Temple and Lehmann bounds for a donor with a Gaussian central cell in the s wave

In the continuum in three dimensions, H = −½∇² + V(r) in atomic units, with V(r) = −1/r − 2e^(−4r²). Bound the lowest level E with ℓ = 0, using N-term polynomials in r times r e^(−1.5r) or in r² times r e^(−0.6r²) as reduced radial functions. Errors are relative to the binding energy.

Bounds are rounded outwards (lower ones down, upper ones up), and Temple's parameter ρ is rounded down. Errors and the gap come from the printed numbers.

Temple's bound, E ≥ ⟨H⟩ − σ²/(ρ − ⟨H⟩) with σ² = ⟨H²⟩ − ⟨H⟩², follows from (H − E)(H − ρ) ≥ 0. It needs a ρ above ⟨H⟩ and no higher than the rest of this sector's spectrum. Interval arithmetic shows V ≥ −1.43/r. That Coulomb potential, a constant plus ½[−b/r] with b = 2.86, adds ½[−b²/(2n + 2)²] to that constant for n nodes. It therefore has its second level at ½[−(2.86/4)²] ≈ −0.2556, so take ρ = −0.26. For reference, node counting gives −0.7282442 < E < −0.7282441. The tables give the N-term Ritz upper bound, that state's variance and Temple bound, and Lehmann's lower bound. Brackets give errors from the middle of the node count's interval.

For u = r e^(−1.5r), Hu/u = 0.5/r − 1.125 − 2e^(−4r²). ⟨1/r⟩ = 3/2 = 1.5 and ⟨e^(−4r²)⟩ ≈ 0.17269986, so ⟨H⟩ ≈ −0.7203997. The square is 0.25/r² − 1.125/r + 1.265625 − 2e^(−4r²)/r + 4.5e^(−4r²) + 4e^(−8r²), so ⟨H²⟩ ≈ 1.125000 − 1.687500 + 1.265625 − 1.100612 + 0.777149 + 0.359347 ≈ 0.73901 and σ² ≈ 0.22003. Temple subtracts 0.22003/0.46040 ≈ 0.4779.
With u normalized and ru added, the matrices of 1, H and H² are S ≈ [[1, 1], [1, 1.33333]], H ≈ [[−0.7204, −0.770628], [−0.770628, −0.574914]] and G ≈ [[0.739009, 0.0717804], [0.0717804, 2.2599]]. From the unrounded entries, Ritz's equation is λ² − 0.0174270λ − 0.539099 ≈ 0. Lehmann's bound, the best Temple bound in the span, is the root below ρ of det(G − ρH − λ(H − ρS)), here λ² − 7.89485λ − 7.37394 ≈ 0.
N | Ritz | its σ² | its Temple bound | Lehmann
1 | −0.7203 (1.1%) | 0.220 | −1.199 (65%) | −1.199 (65%)
2 | −0.7255 (0.38%) | 0.1032 | −0.948 (30%) | −0.844 (16%)
3 | −0.7263 (0.27%) | 0.1502 | −1.049 (44%) | −0.830 (14%)
4 | −0.7268 (0.20%) | 0.0952 | −0.931 (28%) | −0.766 (5.2%)
6 | −0.72788 (0.050%) | 0.0128 | −0.756 (3.8%) | −0.7338 (0.76%)
8 | −0.728202 (0.0058%) | 0.00261 | −0.7338 (0.76%) | −0.7320 (0.52%)
At N = 8 (1.2 s), the Ritz state's innermost 1% of probability carries 73% of σ², and its outermost 1% carries 1%. The node count's ρ = −0.146 would take Lehmann's bound to −0.7311 (0.39%).

For u = r e^(−0.6r²), Hu/u = −1/r + 1.8 − 0.72r² − 2e^(−4r²). ⟨1/r⟩ = 0.4√30/√π ≈ 1.236077, ⟨r²⟩ = 5/4 = 1.25 and ⟨e^(−4r²)⟩ = 3√39/169 ≈ 0.1108580, so ⟨H⟩ ≈ −0.557793. The square is 1/r² − 3.6/r + 3.24 + 1.44r − 2.592r² + 0.5184r⁴ + 4e^(−4r²)/r − 7.2e^(−4r²) + 2.88r²e^(−4r²) + 4e^(−8r²), so ⟨H²⟩ ≈ 2.400000 − 4.449879 + 3.240000 + 1.483293 − 3.240000 + 1.350000 + 1.140995 − 0.798177 + 0.092097 + 0.188430 ≈ 1.40676 and σ² ≈ 1.0956. Temple subtracts 1.0956/0.29779 ≈ 3.679.
Adding r²u gives S ≈ [[1, 1.25], [1.25, 2.60417]], H ≈ [[−0.557793, −0.719021], [−0.719021, −0.0287726]] and G ≈ [[1.40676, 1.01333], [1.01333, 2.95349]]. From the unrounded entries, Ritz's equation is λ² − 0.303545λ − 0.480904 ≈ 0. Lehmann's is λ² + 1.69938λ − 8.71098 ≈ 0.
N | Ritz | its σ² | its Temple bound | Lehmann
1 | −0.5577 (23%) | 1.096 | −4.24 (482%) | −4.24 (482%)
2 | −0.55811 (23%) | 1.0736 | −4.16 (471%) | −3.93 (440%)
3 | −0.665 (8.7%) | 0.875 | −2.83 (289%) | −2.29 (214%)
4 | −0.668 (8.3%) | 0.892 | −2.86 (293%) | −2.27 (212%)
6 | −0.6977 (4.2%) | 0.784 | −2.49 (242%) | −1.85 (154%)
8 | −0.709 (2.6%) | 0.705 | −2.28 (213%) | −1.650 (127%)
At N = 8 (60 ms), the Ritz state's innermost 1% of probability carries 75% of σ², and its outermost 1% carries 1%.

With ρ = −0.26, the tables give at best −0.7320 ≤ E ≤ −0.728202, a gap of 0.52%.